Bounds on ground-state correlations in the Hubbard model with exchange on the square tube at n = 1

Spin-½ electrons move on an infinite one-dimensional lattice with sites A, B, C and D in each cell. Each cell's bonds, with the far end's cell offset in brackets, are of two types:
  α (legs): A–A(1), B–B(1), C–C(1), D–D(1), with t = 1, J = 1
  β (rungs): A–B, A–D, B–C, C–D, with t = 2, J = 4
Each site has four bonds.

  H = Σ_bonds [−t T_ij + J S_i·S_j] + Σ_sites (U/2) q_i²,

with T_ij = Σ_σ (c†_iσ c_jσ + h.c.), q_i = n_i − 1 and S_i the spin at i. Here U = 8. There is n = 1 electron per site, and e is the ground-state energy per site. What can be proved about ⟨q(A0)²⟩ and ⟨T(A0,B0)⟩ and about other local means, in any ground state averaged over the translations and point symmetries of H? Sites are named by position, so B1 is site B of cell 1.

Bounds and proved ranges are rounded outwards (lower ends down, upper ends up). Percentages and ratios come from the printed numbers.

Averaging also over spin rotations and the particle–hole symmetry changes none of the means bounded here. The state's expectation values (moments) have the given density, and obey four more kinds of constraint. Minimizing and maximizing a mean over all symmetric moments that do so is a semidefinite program, whose dual certifies the range.

Positivity: ⟨O†O⟩ ≥ 0 for every O on one bond, and for all linear combinations of the following. Operators are taken from windows: those of radius 0 to 3, counted in bonds, around the site A0 hold 1, 5, 12 and 20 sites. The largest supplies c_i; b_i. That of radius 2 supplies S_i; {n_i, n_i²}; c_i c_i; c†_i c_j; c_i c_j; q_i c_j; S_i c_j; c†_i c_j c_j; S_i S_j. Here a pair i, j is a bond; b_iσ = (2n_i,−σ − 1)c_iσ. Adjoints and all spin components are included. Positivity is also imposed for all O on the sites A0 B0 A1 B1. These involve 717 moments and give e ≥ −2.993.

Energy: a ground state lies below every trial state. Uncorrelated sites, filled at random so as to minimize just the on-site terms, have energy 0. A Hartree–Fock state in a doubled cell (local spins up to 0.43, hardly any net spin) gives e ≤ −2.105. Matrix-product states of bond dimension 16, 40 and 100 give e ≤ −2.828, −2.865 and −2.872. So the moments' energy is held below −2.872.

Stationarity: ⟨[H, O]⟩ = 0 for every number-conserving O. A search among O of low degree gave two independent equations with no new moments.

Stability: the state is a ground state of H − μN for some chemical potential μ, so ⟨O†[H − μN, O]⟩ ≥ 0. This is imposed for linear combinations of one-site operators from the window of radius 2. Particle–hole symmetry allows μ = 0, so they may add or remove particles. For Hermitian O it is the sum rule ⟨[O, [H, O]]⟩ ≥ 0:
  O = q(A0) gives 4⟨T(A0,B0)⟩ + 2⟨T(A0,A1)⟩ ≥ 0;
  O = Sᶻ(A0) gives ⟨T(A0,B0)⟩ − (16/3)⟨S(A0)·S(B0)⟩ + 0.5⟨T(A0,A1)⟩ − (4/3)⟨S(A0)·S(A1)⟩ ≥ 0.

The table has the proved ranges as constraints are added, and then as some are weakened again.
constraints | ⟨q(A0)²⟩ | ⟨T(A0,B0)⟩ | seconds
single bonds and energy | 0.000 to 0.768 | −0.682 to 2.000 | <0.1
positivity and energy | 0.043 to 0.182 | 0.428 to 0.847 | 4
+ stationarity | 0.074 to 0.143 | 0.544 to 0.736 | 4
+ stability | 0.074 to 0.143 | 0.544 to 0.736 | 4
all four, with the mean-field ceiling −2.105 | 0.046 to 0.305 | 0.251 to 0.876 | 4
no energy ceiling | 0.024 to 0.369 | 0.039 to 0.912 | 5
no energy ceiling and no stability | 0.000 to 1.000 | −0.964 to 0.963 | 4
For ⟨q(A0)²⟩, stationarity narrows the range by 50%. With no ceiling it is 5.0 times as wide, and there stability cuts 66% of the range. For ⟨T(A0,B0)⟩, stationarity narrows the range by 54%. With no ceiling it is 4.5 times as wide, and there stability cuts 55% of the range.

With all constraints, and P_ij = c†_i↑ c†_i↓ c_j↓ c_j↑ + h.c., the proved ranges are these, beside uncertified values.
mean | bonds apart | proved range | best trial state | mean field
⟨q(A0)²⟩ | 0 | 0.074 to 0.143 | 0.091 | 0.130
⟨T(A0,B0)⟩ | 1 | 0.544 to 0.736 | 0.648 | 0.642
⟨T(A0,A1)⟩ | 1 | 0.058 to 0.389 | 0.140 | 0.260
⟨S(A0)·S(A1)⟩ | 1 | −0.280 to 0.003 | −0.082 | −0.191
⟨S(A0)·S(B0)⟩ | 1 | −0.448 to −0.352 | −0.429 | −0.223
⟨S(A0)·S(B1)⟩ | 2 | −0.034 to 0.214 | 0.068 | 0.185
⟨S(A0)·S(C0)⟩ | 2 | 0.122 to 0.250 | 0.204 | 0.186
⟨S(A0)·S(A2)⟩ | 2 | −0.270 to 0.250 | 0.017 | 0.185
⟨q(A0) q(A1)⟩ | 1 | −0.046 to 0.031 | −0.004 | −0.008
⟨q(A0) q(B0)⟩ | 1 | −0.075 to −0.011 | −0.039 | −0.051
⟨q(A0) q(B1)⟩ | 2 | −0.038 to 0.037 | −0.0003 | −0.001
⟨q(A0) q(A2)⟩ | 2 | −0.055 to 0.055 | −0.00002 | −0.00002
⟨q(A0) q(C0)⟩ | 2 | −0.055 to 0.054 | −0.003 | −0.006
⟨P(A0,B0)⟩ | 1 | 0.015 to 0.065 | 0.039 | 0.051
⟨P(A0,A1)⟩ | 1 | −0.024 to 0.037 | 0.004 | 0.008

The sign of the spin correlation is antiferromagnetic for ⟨S(A0)·S(B0)⟩, and ferromagnetic for ⟨S(A0)·S(C0)⟩, and left open for ⟨S(A0)·S(A1)⟩, ⟨S(A0)·S(B1)⟩ and ⟨S(A0)·S(A2)⟩. The ranges prove, for instance, ⟨T(A0,B0)⟩ > ⟨T(A0,A1)⟩ and ⟨S(A0)·S(A1)⟩ > ⟨S(A0)·S(B0)⟩. They exclude the mean-field value of ⟨S(A0)·S(B0)⟩. The energy itself is known to 4.2% of the 2.872 gained over the uncorrelated sites: −2.993 ≤ e ≤ −2.872.